The order of the low levels of He₂H³⁺ (line with spacings R and 5R/4, R = 1.25 bohr)

Two electrons move in the continuum around fixed nuclei: He(1), He(2) and H lie on a line in that order, with spacings R and 5R/4, where R = 1.25. In atomic units Ĥ = h₁ + h₂ + 1/r₁₂, with h = −∇²/2 − 2/r_He(1) − 2/r_He(2) − 1/r_H. Energies omit the nuclear repulsion, 4/1.25 + 2/1.563 + 2/2.813 ≈ 5.191. The point group is C∞v, of whose rotations about the z axis only multiples of 45° are used to sort the states. Levels are numbered 1¹Σ⁺, 2¹Σ⁺, … in each sector. How much of their order can be proved?

Bounds are rounded outwards (lower ones down, upper ones up). Gaps come from the printed numbers.

The states of h below −0.59 are counted by the eigenvalues above 1 of its Birman–Schwinger kernel. Expanding that in 1950 Sturmians, with a bound on the rest, shows that eigenvalue number 31 is at most 0.983, so there are only 30: 10×σ + 6×π + 3×δ + φ. Gaussian orbitals |i⟩ approximate those, and 4×σ + 2×π more allow for correlation. Bounds on their residuals prove h ≥ Σ eᵢ|i⟩⟨i| − 0.59(1 − P), where P projects on all 38. These are the main ones used below, with their radius about the centre of charge, their mean inverse distance from each kind of centre (which shows where they sit) and their e:

orbital | √⟨r²⟩ | ⟨1/r_He(1)⟩ | ⟨1/r_He(2)⟩ | ⟨1/r_H⟩ | e
1σ | 0.917 | 1.35 | 1.68 | 0.52 | −4.475
2σ | 1.24 | 1.56 | 1.27 | 0.56 | −3.307
3σ | 1.97 | 0.50 | 0.81 | 1.18 | −2.115
1π | 1.66 | 0.68 | 0.76 | 0.46 | −2.059
4σ | 2.3 | 0.63 | 0.53 | 0.46 | −1.586
2π | 2.4 | 0.51 | 0.51 | 0.48 | −1.352
5σ | 2.8 | 0.57 | 0.52 | 0.34 | −1.324

Without repulsion a configuration has its bare energy, the sum of its e. A state with an electron outside P is only known to lie above −4.475 − 0.59 = −5.065, a ceiling on every bound from these orbitals. Bazley's projection restores part of the repulsion: by Cauchy–Schwarz, 1/r₁₂ is at least the operator that is (Q r₁₂ Q)⁻¹ on a set Q of configurations and 0 elsewhere, so that replacement lowers every level. Here Q holds all 1444 products, and the true Ĥ in the same space gives upper bounds (37 s). Each gap is relative to the level's distance below the one-electron ion at −4.472.

level | leading configuration (uncertified) | its bare energy | lower | upper | gap
1¹Σ⁺ | (1σ)² 96% | −4.475 − 4.475 = −8.950 | −7.926 | −7.868 | 1.7%
1³Σ⁺ | 1σ 2σ 99% | −4.475 − 3.307 = −7.782 | −7.108 | −7.090 | 0.69%
2¹Σ⁺ | 1σ 2σ 89% | −4.475 − 3.307 = −7.782 | −6.699 | −6.617 | 3.8%
2³Σ⁺ | 1σ 3σ 97% | −4.475 − 2.115 = −6.590 | −6.085 | −6.071 | 0.88%
3¹Σ⁺ | 1σ 3σ 80% | −4.475 − 2.115 = −6.590 | −6.005 | −5.957 | 3.2%
1³Π | 1σ 1π 97% | −4.475 − 2.059 = −6.534 | −5.938 | −5.922 | 1.1%
1¹Π | 1σ 1π 92% | −4.475 − 2.059 = −6.534 | −5.860 | −5.825 | 2.6%
4¹Σ⁺ | (2σ)² 67% | −3.307 − 3.307 = −6.614 | −5.764 | −5.710 | 4.4%
3³Σ⁺ | 1σ 4σ 95% | −4.475 − 1.586 = −6.061 | −5.599 | −5.585 | 1.3%
5¹Σ⁺ | 1σ 4σ 72% | −4.475 − 1.586 = −6.061 | −5.552 | −5.506 | 4.4%
2³Π | 1σ 2π 93% | −4.475 − 1.352 = −5.827 | −5.391 | −5.374 | 1.9%
2¹Π | 1σ 2π 91% | −4.475 − 1.352 = −5.827 | −5.387 | −5.368 | 2.1%
4³Σ⁺ | 1σ 5σ 91% | −4.475 − 1.324 = −5.799 | −5.386 | −5.371 | 1.7%

The same calculation puts every other level at −5.362 or above, so exactly 5·1 + 2·2 + 4·3 + 2·6 = 33 states lie lower, counting each level's spin and spatial degeneracy. The proved order is 1¹Σ⁺ < 1³Σ⁺ < 2¹Σ⁺ < 2³Σ⁺ < 3¹Σ⁺ < 1³Π < 1¹Π < 4¹Σ⁺ < 3³Σ⁺ < 5¹Σ⁺ < {2³Π, 2¹Π, 4³Σ⁺}, with overlapping enclosures in braces. Repulsion puts 1¹Π below 4¹Σ⁺, although 1σ 1π starts 0.080 above (2σ)².

Separate Temple–Lehmann bounds with correlated Gaussians narrow 1¹Σ⁺ to [−7.8732387, −7.8732106], 1³Σ⁺ to [−7.0917396, −7.0916956] and 1³Π to [−5.924794, −5.924303].

Where one configuration makes up at least half of both a triplet and a singlet of the same symmetry, the best of these enclosures test Hund's rule. The means are those of the pure configuration in each spin:

configuration | levels | ⟨r₁₂⟩ | ⟨1/r₁₂⟩ | singlet − triplet | lower level
1σ 2σ | 1³Σ⁺, 2¹Σ⁺ | 1.62, 1.04 | 0.707, 1.32 | [0.3926956, 0.4747396] | triplet
1σ 3σ | 2³Σ⁺, 3¹Σ⁺ | 2.18, 2.13 | 0.536, 0.668 | [0.066, 0.128] | triplet
1σ 1π | 1³Π, 1¹Π | 1.82, 1.63 | 0.643, 0.794 | [0.064303, 0.099794] | triplet
1σ 4σ | 3³Σ⁺, 5¹Σ⁺ | 2.32, 2.30 | 0.499, 0.560 | [0.033, 0.093] | triplet
1σ 2π | 2³Π, 2¹Π | 2.43, 2.42 | 0.486, 0.513 | [−0.013, 0.023] | undecided